A sum of squares for the transverse-field Ising model on a triangle with three tails

Each site has a spin ½ with Pauli matrices X, Y, Z, and a string is a product of these. Enclose the lowest eigenvalue E₀ of
  (a) H = Z₁Z₂ + Z₁Z₃ − 2Z₁Z₄ + Z₂Z₃ − 2Z₂Z₅ − 2Z₃Z₆ − 4X₁ − 4X₂ − 4X₃ − X₄ − X₅ − X₆
  (b) H = −Z₁Z₂ − Z₁Z₃ − Z₁Z₄ − Z₂Z₃ − Z₂Z₅ − Z₃Z₆ − X₁ − X₂ − X₃ − X₄ − X₅ − X₆

Bounds are rounded outwards (lower ones down, upper ones up). Unless stated otherwise, percentages come from the rounded numbers as printed.

(a) Giving each term its own lowest eigenvalue, E₀ ≥ −24. The aim is to write the energy as a constant plus squares A†A, whose means cannot be negative. H is unchanged by the site permutations (1 2 3)(4 5 6) and (1 2)(4 5). Average the ground state over the group that these generate, and write ≃ between operators that then have equal means. Then H ≃ 3Z₁Z₂ − 6Z₁Z₄ − 12X₁ − 3X₄. In A†A, two strings with real coefficients leave a cross term only if they commute, and a relative factor i reverses that. Take
  A₁ = 10 + Z₁Z₂ + Z₂Z₃ − 4Z₂Z₅ − 9X₂ + Z₂Z₆
    A₁² = 200 + 20Z₁Z₂ + 20Z₂Z₃ − 80Z₂Z₅ − 180X₂ + 20Z₂Z₆ + 2Z₁Z₃ − 8Z₁Z₅ + 2Z₁Z₆ − 8Z₃Z₅ + 2Z₃Z₆ − 8Z₅Z₆ ≃ 200 + 42Z₁Z₂ − 78Z₁Z₄ − 180X₁ + 6Z₁Z₅ − 8Z₄Z₅
  A₂ = 3Z₃ − 2Z₅ − 4Z₆ + 4iY₆
    A₂†A₂ = 45 − 12Z₃Z₅ − 24Z₃Z₆ + 16Z₅Z₆ − 32X₆ ≃ 45 − 12Z₁Z₅ − 24Z₁Z₄ + 16Z₄Z₅ − 32X₄
Let W = 2A₁² + A₂†A₂, and compare it with the energy term by term:
operator | coefficient in W | in 30H
Z₁Z₂ | 2·42 = 84 | 90
Z₁Z₄ | 2·(−78) − 24 = −180 | −180
X₁ | 2·(−180) = −360 | −360
X₄ | −32 | −90
Z₁Z₅ | 2·6 − 12 = 0 | 0
Z₄Z₅ | 2·(−8) + 16 = 0 | 0
1 | 2·200 + 45 = 445 | 0
So 30H ≃ W − 445 + 6Z₁Z₂ − 58X₄. As ⟨W⟩ ≥ 0 and no string's mean exceeds 1 in size, E₀ ≥ (−445 − 6 − 58)/30 = −509/30 ≥ −16.9667.

For an upper bound, take these blocks side by side (unnormalized, with Z = 1 on ↑):
  3|↑↑⟩ + 2|↑↓⟩ + 2|↓↑⟩ + 3|↓↓⟩ on sites 1 and 4, with ⟨X₁⟩ = ⟨X₄⟩ = 12/13, ⟨Z₁⟩ = 0, ⟨Z₁Z₄⟩ = 5/13
  3|↑↑⟩ + 2|↑↓⟩ + 2|↓↑⟩ + 3|↓↓⟩ on sites 2 and 5, with ⟨X₂⟩ = ⟨X₅⟩ = 12/13, ⟨Z₂⟩ = 0, ⟨Z₂Z₅⟩ = 5/13
  3|↑↑⟩ + 2|↑↓⟩ + 2|↓↑⟩ + 3|↓↓⟩ on sites 3 and 6, with ⟨X₃⟩ = ⟨X₆⟩ = 12/13, ⟨Z₃⟩ = 0, ⟨Z₃Z₆⟩ = 5/13
A term's mean is the product of its parts' means in the blocks. This gives ⟨H⟩ = −2·(5/13) − 2·(5/13) − 2·(5/13) − 4·(12/13) − 4·(12/13) − 4·(12/13) − 12/13 − 12/13 − 12/13 = −210/13 ≤ −16.1538.

Hence −16.9667 ≤ E₀ ≤ −16.1538, a gap of 5.0% of the trial energy's depth below the spectrum's mean (at 0). Numerically (uncertified) E₀ ≈ −16.3540, so the lower bound has 75% of the slack. Of the unrounded lower bound's slack in the ground state, in shares rounded to add up, the squares in turn hold 13%, 33%, and the leftover terms 54%.

(b) Term by term, E₀ ≥ −12. Average as before. Then H ≃ −3Z₁Z₂ − 3Z₁Z₄ − 3X₁ − 3X₄. Take
  A₁ = 9 − 3Z₁Z₂ + 2Z₁Z₃ − 6Z₂Z₃ − 9X₂ − 3iZ₁Y₂ − 2iZ₂Y₅
    A₁†A₁ = 224 − 132Z₁Z₂ + 72Z₁Z₃ − 120Z₂Z₃ − 144X₂ + 36Y₂Y₅ ≃ 224 − 180Z₁Z₂ − 144X₁ + 36Y₁Y₄
  A₂ = 4Z₂ − 5Z₅ − iY₂ + 4iY₅
    A₂†A₂ = 58 − 40Z₂Z₅ − 8X₂ − 40X₅ − 8Y₂Y₅ ≃ 58 − 40Z₁Z₄ − 8X₁ − 40X₄ − 8Y₁Y₄
Let W = 2A₁†A₁ + 9A₂†A₂:
operator | in W | in 120H
Z₁Z₂ | 2·(−180) = −360 | −360
Z₁Z₄ | 9·(−40) = −360 | −360
X₁ | 2·(−144) + 9·(−8) = −360 | −360
X₄ | 9·(−40) = −360 | −360
Y₁Y₄ | 2·36 + 9·(−8) = 0 | 0
1 | 2·224 + 9·58 = 970 | 0
So 120H ≃ W − 970. As ⟨W⟩ ≥ 0, E₀ ≥ −97/12 ≥ −8.0834.

For an upper bound, take these blocks side by side:
  6|↑↑⟩ + 3|↑↓⟩ + |↓↑⟩ + |↓↓⟩ on sites 1 and 4, with ⟨X₁⟩ = 18/47, ⟨Z₁⟩ = 43/47, ⟨X₄⟩ = 38/47, ⟨Z₁Z₄⟩ = 27/47
  6|↑↑⟩ + 3|↑↓⟩ + |↓↑⟩ + |↓↓⟩ on sites 2 and 5, with ⟨X₂⟩ = 18/47, ⟨Z₂⟩ = 43/47, ⟨X₅⟩ = 38/47, ⟨Z₂Z₅⟩ = 27/47
  6|↑↑⟩ + 3|↑↓⟩ + |↓↑⟩ + |↓↓⟩ on sites 3 and 6, with ⟨X₃⟩ = 18/47, ⟨Z₃⟩ = 43/47, ⟨X₆⟩ = 38/47, ⟨Z₃Z₆⟩ = 27/47
This gives ⟨H⟩ = −(43/47)·(43/47) − (43/47)·(43/47) − 27/47 − (43/47)·(43/47) − 27/47 − 27/47 − 18/47 − 18/47 − 18/47 − 38/47 − 38/47 − 38/47 ≤ −7.8089.

Hence −8.0834 ≤ E₀ ≤ −7.8089, a gap of 3.5% of the trial energy's depth below the spectrum's mean (at 0). Numerically E₀ ≈ −7.9564, so the upper bound has 54% of the slack. The squares hold 78%, 22%.